CO¹³⁺ at a bond length of 0.8: bounding the mean square distance from the axis from both sides by a moment bootstrap

An electron moves around two fixed nuclei on the z axis: A, of charge 8, at z = −0.4, and B, of charge 6, at z = 0.4. Its distances are a from A and b from B. E is the ground-state energy. In atomic units, without the constant Coulomb energy between A and B,
  H = −∇²/2 + V, with V = −8/a − 6/b.
Take it as known from a trial state that E ≤ −39.565. The trial state's other means are not bounds, however. The task is to bound the mean square distance from the axis in the exact state, without a basis set.

Use the prolate spheroidal coordinates λ = 5(a + b)/4 and μ = 5(a − b)/4, and let p = λ² − μ², so that λ ≥ 1, −1 ≤ μ ≤ 1 and V = 5μ/p − 35λ/p. The lowest state is unique and has no nodes, so it is a function of λ and μ. With Δ = ∇²,
  |∇λ|² = 25(λ² − 1)/(4p), |∇μ|² = 25(1 − μ²)/(4p), ∇λ·∇μ = 0, Δλ = 25λ/(2p), Δμ = −25μ/(2p).
The quantity to bound is the mean of O = −4/25 + 4λ²/25 + 4μ²/25 − 4λ²μ²/25. In the trial state, which comes from a large variational calculation, this mean is about 0.031 (computed).

Let ψ be the lowest state, ⟨X⟩ the mean of X with weight |ψ|², and g = ∇ ln ψ. For any function f, ⟨f(H − E)⟩ = 0, which after integrating by parts reads
  ⟨f|g|²/2 + f(V − E) − Δf/4⟩ = 0.
For any vector field Y, integrating by parts gives
  ⟨Y·g + div Y/2⟩ = 0,
where div(h∇v) = ∇h·∇v + hΔv. Here Y and ∇f must stay bounded near the charges, have no jumps, and grow at most like a power, so that no boundary term is left. The bootstrap keeps a few of these identities, forgets that they come from a wave function, and allows any probability distribution of the configuration and of g that satisfies them. The bound is the most extreme mean of any allowed distribution. An identity that this distribution already satisfies can't improve it alone. One that it violates may not either, if other distributions tie with it. To prove a bound, add the identities with multipliers, so that f and Y become sums. Completing the square in g gives
  ⟨f(V − E) − Δf/4 + div Y/2 − |Y|²/(2f)⟩ ≤ 0, provided that f ≥ 0.
As f ≥ 0, this stays true with E raised to −39.565. Call the function in these brackets U. Then if O + U ≥ C everywhere, ⟨O⟩ ≥ C, and if O − U ≤ C everywhere, ⟨O⟩ ≤ C. “Proved” means that this was verified rigorously for all configurations by Bernstein subdivision. Proved bounds are rounded outwards. Limits are for ε → 0⁺, and a vanishing probability can still add to a mean that is large there. The distributions are rounded, so they meet even the kept identities only to within about 3% of their terms.

Each round scans a list of 26 simple identities for single additions, taking each f with its matching Y. It also looks for groups, by adding all the identities up to some degree and, if they gain, dropping the least useful in turn. It sets aside additions that gain too little, are numerically doubtful, or would bring more than 6 new identities or 14 in all. Of the rest it keeps the one with the largest estimate of ln(old gap/new gap)/(n + 1), even if another has a better bound. Here n is the number of identities added, and the gap is to the trial state's mean of O. Any other additions shown are picked afterwards, and only if their bounds are worse and don't nearly tie. The tests on the distributions also come afterwards, and play no part in the choice.

First the lower bound. Start with (1) and (2):
  (1) f = 1: ⟨|g|²⟩/2 + 5⟨μ/p⟩ − 35⟨λ/p⟩ − E = 0.
  (2) Y = ∇λ: ⟨∇λ·g⟩ + 25⟨λ/p⟩/4 = 0.
These alone give nothing beyond the range of O itself (computed).

Round 1. Some of the candidate identities:
  (3) Y = ∇μ: ⟨∇μ·g⟩ − 25⟨μ/p⟩/4 = 0.
  (4) Y = μ∇μ: ⟨μ∇μ·g⟩ + 25⟨1/p⟩/8 − 75⟨μ²/p⟩/8 = 0.
  (5) Y = μ²∇μ: ⟨μ²∇μ·g⟩ + 25⟨μ/p⟩/4 − 25⟨μ³/p⟩/2 = 0.
  (6) f = λ: ⟨λ|g|²⟩/2 − 25⟨λ/p⟩/8 − 35⟨λ²/p⟩ + 5⟨λμ/p⟩ − E⟨λ⟩ = 0.
  (7) Y = λ∇λ: ⟨λ∇λ·g⟩ + 75⟨λ²/p⟩/8 − 25⟨1/p⟩/8 = 0.
  (8) Y = μ²∇λ: ⟨μ²∇λ·g⟩ + 25⟨λμ²/p⟩/4 = 0.
  (9) Y = λ∇μ: ⟨λ∇μ·g⟩ − 25⟨λμ/p⟩/4 = 0.
  (10) f = μ: ⟨μ|g|²⟩/2 + 25⟨μ/p⟩/8 − 35⟨λμ/p⟩ + 5⟨μ²/p⟩ − E⟨μ⟩ = 0.
  (11) Y = μ∇λ: ⟨μ∇λ·g⟩ + 25⟨λμ/p⟩/4 = 0.
Adding identities to those kept so far would give (computed):
  (6) and (7): no gain (meaning under about 1% of what is left to gain)
  (3): no gain
  (3), (4), (5) and (8): ⟨O⟩ ≥ 0.014
  (9): no gain
  (10) and (11): no gain
Keep (3), (4), (5) and (8). Leaving one of them out would give, for example (computed):
  (3), (4) and (5) alone: no gain
  (3), (4) and (8) alone: ⟨O⟩ ≥ 0.008
With f = 0.00353 and Y = (0.0187 − 0.008μ²)∇λ + (0.008 − 0.01μ − 0.006μ²)∇μ, ⟨O⟩ ≥ 0.0139 is proved.
The allowed distribution with the smallest ⟨O⟩ is about this one (computed), which no wave function has:
  probability 0.707 at λ = 1.134, μ = −0.75 (0.15 from A), with g = −4.02∇λ − 3.43∇μ
  probability 0.28 at λ = 1.176, μ = −1 (on the axis, 0.070 from A), with g = −3.03∇λ − 3.4∇μ
  probability 0.013 at λ = 1.174, μ = 0.93 (0.098 from B), with g = −3.34∇λ + 1.84∇μ

Round 2. Some of the candidate identities, tested on this distribution with E = −39.565:
  (6) as above.
    Here the left side is 43.7 − 6.2 − 80.6 − 8.3 + 45.4 ≈ −6.0.
  (9) as above.
    Here the left side is −10.3 + 10.4 ≈ 0.1.
  (12) f = λμ: ⟨λμ|g|²⟩/2 + 5⟨λμ²/p⟩ − 35⟨λ²μ/p⟩ − E⟨λμ⟩ = 0.
    Here the left side is −34.4 + 7.5 + 67.2 − 36.3 ≈ 4.0.
  (13) f = λ²: ⟨λ²|g|²⟩/2 + 25⟨1/p⟩/8 − 75⟨λ²/p⟩/8 − 35⟨λ³/p⟩ + 5⟨λ²μ/p⟩ − E⟨λ²⟩ = 0.
    Here the left side is 50.0 + 5.4 − 21.6 − 92.9 − 9.6 + 52.0 ≈ −16.7.
  (14) Y = λ²∇μ: ⟨λ²∇μ·g⟩ − 25⟨λ²μ/p⟩/4 = 0.
    Here the left side is −11.7 + 12.0 ≈ 0.3.
  (11) as above.
    Here the left side is 10.4 − 10.4 ≈ 0.0.
Adding identities to those kept so far would give (computed):
  (9): ⟨O⟩ ≥ 0.0146
  (6), (9), (12), (13) and (14): ⟨O⟩ ≥ 0.0201
  (11): no gain
Keep (6), (9), (12), (13) and (14). Leaving one of them out would give, for example (computed):
  (6), (9), (12) and (13) alone: ⟨O⟩ ≥ 0.0156
  (6), (9), (12) and (14) alone: ⟨O⟩ ≥ 0.0151
With f = 0.009598 − 0.0027λ + 0.0006λ² + 0.00035λμ and Y = (0.032 − 0.011μ²)∇λ + (0.06 − 0.075λ − 0.021μ + 0.03λ² − 0.012μ²)∇μ, ⟨O⟩ ≥ 0.0196 is proved.
The allowed distribution with the smallest ⟨O⟩ is about this one (computed), which no wave function has:
  probability 0.707 at λ = 1.265, μ = −0.84 (0.17 from A), with g = −3.58∇λ − 3.29∇μ
  probability 0.21 at λ = 1, μ = −0.62 (between A and B, 0.15 from A), with g = −3.81∇λ − 3.21∇μ
  probability 0.037 at λ = 1.9, μ = −1 (on the axis, 0.36 from A), with g = −3.52∇λ − 5.83∇μ
  probability 0.035 at λ = 1.03, μ = −1 (on the axis, 0.012 from A), with g = −2.96∇λ − 3.32∇μ
  probability 0.011 at λ = 2.5, μ = 1 (on the axis, 0.60 from B), with g = −2.81∇λ − 3.61∇μ

Round 3. Some of the candidate identities, tested on this distribution with E = −39.565:
  (15) Y = μ³∇μ: ⟨μ³∇μ·g⟩ + 75⟨μ²/p⟩/8 − 125⟨μ⁴/p⟩/8 = 0.
    Here the left side is 3.8 + 12.0 − 16.2 ≈ −0.4.
  (11) as above.
    Here the left side is 10.2 − 10.4 ≈ −0.2.
  (10) as above.
    Here the left side is −28.9 − 4.6 + 58.3 + 6.4 − 31.1 ≈ 0.1.
  (16) Y = λμ²∇μ: ⟨λμ²∇μ·g⟩ + 25⟨λμ/p⟩/4 − 25⟨λμ³/p⟩/2 = 0.
    Here the left side is −5.9 − 10.4 + 16.1 ≈ −0.2.
Adding identities to those kept so far would give (computed):
  (15): ⟨O⟩ ≥ 0.0224
  (11): no gain
  (10) and (11): ⟨O⟩ ≥ 0.0216
  (16): ⟨O⟩ ≥ 0.0218
  (15) and (16): ⟨O⟩ ≥ 0.0259
Keep (15) and (16). With f = 0.02932 − 0.00482λ + 0.001λ² + 0.00028λμ and Y = (0.09095 − 0.01204μ²)∇λ + (0.108 − 0.09λ − 0.059μ + 0.04λ² − 0.0427μ² − 0.013λμ² − 0.02μ³)∇μ, ⟨O⟩ ≥ 0.0256 is proved.
One more round was tried, but did not end in a better proved bound.

Now the upper bound. Start with (1) and (2).
No bound is found with these alone, so the search first adds (17) and (18):
  (17) f = λ³: ⟨λ³|g|²⟩/2 + 75⟨λ/p⟩/8 − 75⟨λ³/p⟩/4 − 35⟨λ⁴/p⟩ + 5⟨λ³μ/p⟩ − E⟨λ³⟩ = 0.
  (18) Y = λ³∇λ: ⟨λ³∇λ·g⟩ + 125⟨λ⁴/p⟩/8 − 75⟨λ²/p⟩/8 = 0.
With f = 0.00186λ³ − 0.0015 and Y = (0.003 + 0.003λ³)∇λ, ⟨O⟩ ≤ 0.212 is proved.

Round 1. Some of the candidate identities:
  (19) Y = λμ∇μ: ⟨λμ∇μ·g⟩ + 25⟨λ/p⟩/8 − 75⟨λμ²/p⟩/8 = 0.
Adding identities to those kept so far would give (computed):
  (19): ⟨O⟩ ≤ 0.074
  (3): ⟨O⟩ ≤ 0.190
  (6) and (7): ⟨O⟩ ≤ 0.097
  (7): ⟨O⟩ ≤ 0.197
Keep (19). With f = 0.0035λ³ − 0.0013 and Y = (0.001 + 0.01λ³)∇λ − 0.011λμ∇μ, ⟨O⟩ ≤ 0.077 is proved.
The allowed distribution with the largest ⟨O⟩ is about this one (computed), which no wave function has:
  probability 0.62 at λ = 1.135, μ = −0.91 (0.090 from A), with g = −4.09∇λ − 2.98∇μ
  probability 0.23 at λ = 1.7, μ = 0 (in the midplane), with g = −3.15∇λ
  probability 0.15 at λ = 1, μ = −0.81 (between A and B, 0.076 from A), with g = −5∇λ − 4.05∇μ

Round 2. Some of the candidate identities, tested on this distribution with E = −39.565:
  (7) as above.
    Here the left side is −16.3 + 22.5 − 5.8 ≈ 0.4.
  (3) as above.
    Here the left side is −8.11 + 9.87 ≈ 1.76.
  (20) Y = λμ²∇λ: ⟨λμ²∇λ·g⟩ + 75⟨λ²μ²/p⟩/8 − 25⟨μ²/p⟩/8 = 0.
    Here the left side is −9.3 + 16.2 − 4.4 ≈ 2.5.
  (4) as above.
    Here the left side is 7.0 + 5.8 − 13.1 ≈ −0.3.
Adding identities to those kept so far would give (computed):
  (7): no gain
  (3): ⟨O⟩ ≤ 0.070
  (20): ⟨O⟩ ≤ 0.066
  (4): no gain
Keep (20). With f = 0.0009 + 0.0027λ³ and Y = (0.0034 + 0.0065λ³ + 0.007λμ²)∇λ − 0.014λμ∇μ, ⟨O⟩ ≤ 0.068 is proved.
The allowed distribution with the largest ⟨O⟩ is about this one (computed), which no wave function has:
  probability 0.35 at λ = 1.154, μ = −0.86 (0.12 from A), with g = −3.83∇λ − 2.75∇μ
  probability 0.26 at λ = 1, μ = −0.79 (between A and B, 0.084 from A), with g = −3.96∇λ − 3.07∇μ
  probability 0.21 at λ = 1.294, μ = −1 (on the axis, 0.12 from A), with g = −3.93∇λ − 2.68∇μ
  probability 0.18 at λ = 1.78, μ = −0.1 (0.67 from A), with g = −2.49∇λ − 0.15∇μ

Round 3. Some of the candidate identities, tested on this distribution with E = −39.565:
  (4) as above.
    Here the left side is 6.2 + 5.2 − 11.1 ≈ 0.3.
  (3) as above.
    Here the left side is −7.69 + 8.57 ≈ 0.88.
  (7) as above.
    Here the left side is −15.5 + 20.4 − 5.2 ≈ −0.3.
Adding identities to those kept so far would give (computed):
  (4): ⟨O⟩ ≤ 0.053
  (3): ⟨O⟩ ≤ 0.062
  (7): ⟨O⟩ ≤ 0.065
Keep (4). With f = 0.00347λ³ − 0.00262 and Y = (−0.0126 + 0.0107λ³ + 0.011λμ²)∇λ + (0.05μ − 0.052λμ)∇μ, ⟨O⟩ ≤ 0.054 is proved.
The allowed distribution with the largest ⟨O⟩ is about this one (computed), which no wave function has:
  probability 0.481 at λ = 1.206, μ = −0.89 (0.13 from A), with g = −4.81∇λ − 3.26∇μ
  probability 0.33 at λ = 1, μ = −0.8 (between A and B, 0.080 from A), with g = −6.05∇λ − 1.88∇μ
  probability 0.17 at λ = 1.64, μ = −0.2 (0.58 from A), with g = −2.78∇λ − 0.56∇μ
  probability 0.019 at λ = 1.26, μ = −1 (on the axis, 0.10 from A), with g = −5.24∇λ − 3.59∇μ

Round 4. Some of the candidate identities, tested on this distribution with E = −39.565:
  (3) as above.
    Here the left side is −7.17 + 8.91 ≈ 1.74.
  (10) as above.
    Here the left side is −30.8 − 4.5 + 55.1 + 6.0 − 29.5 ≈ −3.7.
  (11) as above.
    Here the left side is 9.83 − 9.84 ≈ −0.01.
  (6) as above.
    Here the left side is 44.9 − 6.1 − 76.9 − 7.9 + 48.0 ≈ 2.0.
  (7) as above.
    Here the left side is −15.8 + 20.6 − 5.4 ≈ −0.6.
Adding identities to those kept so far would give (computed):
  (3), (10) and (11): ⟨O⟩ ≤ 0.0451
  (6) and (7): ⟨O⟩ ≤ 0.0506
  (7): ⟨O⟩ ≤ 0.0517
Keep (3), (10) and (11). Leaving one of them out would give, for example (computed):
  (3) and (10) alone: ⟨O⟩ ≤ 0.0492
  (10) and (11) alone: ⟨O⟩ ≤ 0.0517
  (3) and (11) alone: ⟨O⟩ ≤ 0.0499
With f = 0.00193 − 0.0034μ + 0.0032λ³ and Y = (0.0033 − 0.01μ + 0.0095λ³ + 0.011λμ²)∇λ + (0.01 + 0.027μ − 0.041λμ)∇μ, ⟨O⟩ ≤ 0.0456 is proved.

Together, 0.0256 ≤ ⟨O⟩ ≤ 0.0456.